Lower bounds from smaller clusters, for charges (+1, +3, −1, −3) of masses (1.5, 1, 1, 1) in a plane

Four point charges move in a continuous plane, with H = Σ pᵢ²/2mᵢ + Σᵢ<ⱼ qᵢqⱼ/rᵢⱼ and ħ = 1. Particles 1 to 4 have charges +1, +3, −1, −3 and masses 1.5, 1, 1, 1. E is the bottom of the spectrum, at zero total momentum. Labels such as 13 name groups of particles. Bound E by splitting H.

Bounds are rounded outwards (lower ones down, upper ones up). Gaps, and percentages of them, come from the printed numbers.

If H is split into pieces, E is at least the sum of their ground energies. An attraction −g/r with kinetic energy νk²/2, where the momentum k is conjugate to the separation, has the ground energy −2g²/ν. An isolated pair has ν = 1/mᵢ + 1/mⱼ:
attracting pairs | g | ν | energy alone
13 | 1 | 5/3 | −1.2
14 | 3 | 5/3 | −10.8
23 | 3 | 2 | −9
24 | 9 | 2 | −81

Drop the repulsions (12, 34) and divide each particle's kinetic energy equally among its attractions. Rounded down, the pairs get ν₁₃ = ν₁₄ = 5/6; ν₂₃ = ν₂₄ = 1, so E ≥ −2[1/(5/6) + 9/(5/6) + 9/1 + 81/1] = −204.00. Better, particle 1 gives all to 14; 2 gives all to 24; 3 gives 0.25 to 13 and 0.75 to 23; 4 gives all to 24. Then ν₁₃ = 0.25; ν₁₄ = 2/3; ν₂₃ = 0.75; ν₂₄ = 2, and E ≥ −2[1/0.25 + 9/(2/3) + 9/0.75 + 81/2] = −140.00.

At zero total momentum p₁ can be eliminated, and any combination Σcₙpₙ with cⱼ − cᵢ = 1 (and c₁ = 0) is conjugate to the separation of i and j. A semidefinite program picks
k₁₃ = 0.407p₂ + p₃ + 0.388p₄, ν₁₃ = 0.494
k₁₄ = 0.861p₂ + 0.627p₃ + p₄, ν₁₄ = 1.166
k₂₃ = −0.283p₂ + 0.717p₃ − 0.176p₄, ν₂₃ = 1.349
k₂₄ = −0.558p₂ − 0.1p₃ + 0.442p₄, ν₂₄ = 1.961
To three decimals, Σνk² is 1.665p₂² + 1.666p₃² + 1.665p₄² + 1.332p₂·p₃ + 1.331p₂·p₄ + 1.332p₃·p₄, and twice the kinetic energy is 1.667p₂² + 1.667p₃² + 1.667p₄² + 1.333p₂·p₃ + 1.333p₂·p₄ + 1.333p₃·p₄. Unrounded, the latter minus the former is positive semidefinite. So E ≥ −2[1/0.494 + 9/1.166 + 9/1.349 + 81/1.961] ≥ −115.45.

A triple can also keep part of a repulsion. Each takes a positive part of the kinetic form, which fixes its three ν (rounded here, with their shares of the isolated values; the rest of each is spent in triples that lack that pair). Its energy is at least inf (hφ)/φ for its Hamiltonian h and any φ > 0 (Barta). Here log φ is a polynomial of 255 terms in compactified distances, and Bernstein expansions verify the infimum. With optimized shares:
134: potential −0.46/r₁₃ − 0.06/r₁₄ + 0.06/r₃₄, with ν₁₃ = 0.6635 (40%), ν₁₄ = 0.2110 (13%), ν₃₄ = 0.1366 (6.8%). Its pair 13 alone would have −0.638, and the triple is above −0.649.
234: potential −2.94/r₂₃ − 4.05/r₂₄ + 2.94/r₃₄, with ν₂₃ = 1.1920 (60%), ν₂₄ = 0.8996 (45%), ν₃₄ = 0.6633 (33%). Its pair 24 alone would have −36.47, and the triple is above −36.743.
123: potential −0.54/r₁₃ − 0.06/r₂₃ + 0.03/r₁₂, with ν₁₃ = 0.8121 (49%), ν₂₃ = 0.3725 (19%), ν₁₂ = 0.0853 (5.1%). Its pair 13 alone would have −0.718, and the triple is above −0.795.
124: potential −2.94/r₁₄ − 4.95/r₂₄ + 2.97/r₁₂, with ν₁₄ = 1.127 (68%), ν₂₄ = 1.100 (55%), ν₁₂ = 0.632 (38%). Its pair 24 alone would have −44.55, and the triple is above −44.861.
So E ≥ −0.649 − 36.743 − 0.795 − 44.861 ≥ −83.05.

From above, 200 correlated Gaussians give E ≤ −82.20, in ball arithmetic. Relative to that energy:
pieces | E ≥ | gap | seconds
pairs, equal shares | −204.00 | 148% | –
pairs, tuned shares | −140.00 | 70% | –
pairs, mixed momenta | −115.45 | 40% | 0.04
triples | −83.05 | 1.0% | 190
Thus −83.05 ≤ E ≤ −82.20, from the row for triples. Triples close 97% of the gap that pairs leave.

The rest is uncertified. The triples' own trial energies add up to −82.47, so up to about 68% of their gap comes from bounding them, and the rest from the splitting. With the repulsions dropped, the best triples would give about −114. In the Gaussian state the repulsion is 1.64 (12) and 1.59 (34), or 9.7% of the pairs' gap of 33.25. Each triple's mean in that state exceeds its bound. The last column is the loss, relative to |E|, of the best splitting without that triple and its copies.
triple | mean | excess, over all copies | loss without it
134 | −0.623 | 0.026 | under 0.5%
234 | −36.382 | 0.361 | 13%
123 | −0.723 | 0.072 | under 0.5%
124 | −44.477 | 0.384 | 17%

The relaxations' optimal ⟨1/r⟩, beside the Gaussian state's:
pairs | coupling | pairs' optimum | triples' optimum | Gaussians
12 | +3 | dropped | 1.7 | 0.548
13 | −1 | 8.10 | 2.7 | 2.40
14 | −3 | 10.3 | 2.0 | 0.568
23 | −3 | 8.90 | 1.9 | 0.545
24 | −9 | 18.4 | 18 | 18.0
34 | +3 | dropped | 1.6 | 0.530